Ising triangular-lattice fragment of six spins with a mode that stretches one bond and shortens another

With Pauli matrices X, Y, Z, and no cut-off on the quanta, whose energy is the unit,
H = h + a†a + gV(a + a†), g = 0.5,
h = X₁ + X₂ + X₃ + X₄ + X₅ + X₆ + Z₁Z₂ + Z₂Z₃ + Z₂Z₄ + Z₂Z₅ + Z₃Z₄ + Z₃Z₆ + Z₄Z₅,
V = Z₂Z₄ − Z₂Z₅.
Enclose the lowest energy E.

Bounds are rounded outwards (lower ones down, upper ones up). Gaps come from the printed numbers.

h has the lowest level −7.400. With |A|² = A†A, dropping |a + gV|² leaves h − 0.25V² ≥ −8.167, where
V² = 2 − 2Z₄Z₅.
The bound ignores the commutators
C = [h, V] = −2i(Y₂Z₄ + Z₂Y₄ − Y₂Z₅ − Z₂Y₅),
D = [V, C] = −8X₂ − 4(X₄ + X₅) + 8X₂Z₄Z₅,
C†C = 16 + 8(X₂X₄ + X₂X₅ − Y₄Y₅ − Z₄Z₅).

Eigenstates have ⟨[H, Va]⟩ = ⟨(C − V)a − gV²⟩ = 0. Adding cg times this and its adjoint turns the square into |a + g(1 − c)V − gcC|², and leaves h − g²[(1 + c²)V² − c(1 − c)D + c²C†C]. Its lowest level, a lower bound on E for any c, is at least −8.012 at c = 0.05, −7.921 at 0.1, −7.891 at 0.15, −7.921 at 0.2 and −8.009 at 0.25 (near the best of eleven values tried, 20 ms in all). For c = 0.15 the operator is
h − 0.255625V² + 0.031875D − 0.005625C†C = −0.60125 + X₁ + X₃ + X₆ + 0.745X₂ + 0.8725(X₄ + X₅) + Z₁Z₂ + Z₂Z₃ + Z₂Z₄ + Z₂Z₅ + Z₃Z₄ + Z₃Z₆ − 0.045(X₂X₄ + X₂X₅ − Y₄Y₅) + 1.55625Z₄Z₅ + 0.255X₂Z₄Z₅.

The adiabatic bound works with the coordinate q = (a + a†)/2 instead. The zero-point energy of an oscillator of frequency κ gives a†a ≥ (1 − κ²)q² − (1 − κ)/2, and what is left can be minimized at each q. The lowest level of h + qV is concave in q, so it lies above its chords, and its slope is at most 2 in size. At q = −1.2, −1, …, 1.2 it is at least −9.006, −8.67, −8.351, −8.053, −7.787, −7.564, −7.401, −7.312, −7.308, −7.386, −7.536, −7.743, −7.993. With κ = 0.3 the worst piece is −7.075 + 1.595q + 0.91q² − 0.35, at q ≈ −0.876, so E ≥ −8.124. A finer and wider grid gives −8.122 at κ = 0.3, and a coherent state at q = −0.75 gives E ≤ −7.711.

Ritz gives −7.654 with 1 quantum, −7.746 with 2, −7.7887 with 4 and −7.7911882 with 8. From below, E ≥ x if every 64×64 pivot Fₙ = h + n − x − (n + 1)g²VFₙ₊₁⁻¹V is positive, where a completed square shows Fₙ ≥ n/2 for large n. With that and Ritz at 18 quanta, E is in [−7.7911891, −7.7911890] (90 ms). Relative to the shift from h's level (≈ 0.391) the gaps are 96% (square), 26% (commutator) and 85% (adiabatic).

uncertified means | h | V² | D | C†C
lowest level at c = 0 | −7.36 | 3.24 | 14.89 | 26.37
at c = 0.15 | −7.30 | 3.29 | 12.49 | 25.89
Ritz state, with ⟨a†a⟩ ≈ 0.47 | −7.17 | 3.33 | 10.92 | 26.39

As g varies, with the lower bounds on the left:
g | square | commutator (c) | adiabatic (κ) | E | coherent state
0.125 | −7.445 | −7.426 (0.15) | −7.499 (0.9) | [−7.418, −7.417] | −7.406
0.25 | −7.583 | −7.507 (0.15) | −7.638 (0.7) | [−7.474, −7.473] | −7.433
0.375 | −7.820 | −7.655 (0.15) | −7.832 (0.5) | [−7.585, −7.584] | −7.508
0.5 | −8.167 | −7.891 (0.15) | −8.122 (0.3) | [−7.792, −7.791] | −7.711
0.75 | −9.228 | −8.786 (0.1) | −9.136 (0.1) | [−8.697, −8.696] | −8.665
1 | −10.821 | −10.366 (0.05) | −10.756 (0.05) | [−10.283, −10.282] | −10.268